Bottom of the lowest band, from local energies, in a rectangular lattice with plane group p2mg

A particle in the infinite continuum has H = −∇² + V, where

V = 1.5 C₁ − 2 C₂
C₁ = cos y
C₂ = sin x sin y

The coordinates are the phases bᵢ·r of the cell's reciprocal basis, so ∇² = ∂x² + 0.75∂y², with energies in units of ħ²b₁²/2m. Reciprocal vectors G = (h, j) have integer entries, and |G|² = h² + 0.75j². Bound the least energy E₀, which is measured from V's mean.

Bounds are rounded outwards (lower ones down, upper ones up). Percentages come from the printed numbers.

Term by term V ≥ −(1.5×1 + 2×1) = −3.5, and subdividing the cell proves V ≥ v = −2.51. To improve on E₀ ≥ −2.51, write H = (∇ + ∇S)†·(∇ + ∇S) + ε, with S real and periodic. Here ε = V + ∇²S − |∇S|² is the local energy of exp(−S). The first term is nonnegative and annihilates exp(−S), so min ε ≤ E₀ ≤ max ε (Barta).

Build S from C₁ and C₂. Each symmetrized wave C below has −∇²C = tC, so its coefficient in ∇Cᵢ·∇Cⱼ is that in CᵢCⱼ times (tᵢ + tⱼ − t)/2.

wave | t | size at most
C₁ | 0.75 | 1
C₂ | 1.75 | 1
C₃ = cos 2y | 3 | 1
C₄ = cos 2x | 4 | 1
C₅ = sin x sin 2y | 4 | 1
C₆ = cos 2x cos 2y | 7 | 1

C₁² = 1/2 + (1/2) C₃, so |∇C₁|² = 3/8 − (3/8) C₃
C₁C₂ = (1/2) C₅, so ∇C₁·∇C₂ = −(3/8) C₅
C₂² = 1/4 − (1/4) C₃ − (1/4) C₄ + (1/4) C₆, so |∇C₂|² = 7/16 − (1/16) C₃ + (1/16) C₄ − (7/16) C₆

For S = s₁C₁ + s₂C₂, ε has mean −0.375 s₁² − 0.4375 s₂², and its terms include C₁ times 1.5 − 0.75 s₁ and C₂ times −2 − 1.75 s₂.

The coefficients 2 and −8/7 would make ∇²S cancel V. Tuned for a term-by-term estimate, S = 0.076 C₁ − 0.85 C₂ gives
ε = −0.31825975 + 1.443 C₁ − 0.5125 C₂ + 0.04732225 C₃ − 0.04515625 C₄ − 0.04845 C₅ + 0.31609375 C₆.
The waves add up to at most 2.413 in size, so E₀ ≥ −2.74, which is no better than v.

Tuned for the true minimum, S = 0.75 C₁ − 0.68 C₂ gives
ε = −0.4132375 + 0.9375 C₁ − 0.81 C₂ + 0.2398375 C₃ − 0.0289 C₄ − 0.3825 C₅ + 0.2023 C₆.
At (π/2, π), ε ≈ −1.28, and subdivision proves −1.29 ≤ ε ≤ 1.3 everywhere.

Since min ε is concave in S, it can be maximized numerically, and then proved by subdivision. The listed waves join S in order of their terms' sizes in the last ε above. The shortfall is measured from the upper end of −1.094781 ≤ E₀ ≤ −1.094780, which Ritz's method and a Schur complement give in 501 fully symmetric functions (the ground state is positive, so it has that symmetry).

waves in S | rounded coefficients of C₁, C₂ | E₀ ≥ | relative shortfall | time
C₁ and C₂ | 0.76, −0.68 | −1.285 | 17% | 12 ms
+ C₃, C₅ | 0.89, −0.71 | −1.268 | 16% | 52 ms
+ C₄, C₆ | 0.98, −0.84 | −1.143 | 4.4% | 44 ms
+ 6 more from the previous row's ε | 1.1, −0.92 | −1.109 | 1.3% | 0.2 s
+ 12 more from the previous row's ε | 1.2, −0.96 | −1.0980 | 0.29% | 0.8 s
+ 24 more from the previous row's ε | 1.2, −0.99 | −1.09531 | 0.048% | 2.8 s

Add one wave to C₁ and C₂ and optimize again. C₅ with a rounded coefficient of −0.014 gives E₀ ≥ −1.280 (removing 2.6% of the shortfall) and C₆ with 0.014 gives −1.257 (15%). C₃ and C₄ each remove little or nothing.

Second-order perturbation theory gives −1.5²×(1/2)/0.75 − 2²×(1/4)/1.75 ≈ −2.071, which is provably too low, by about 89% of |E₀|.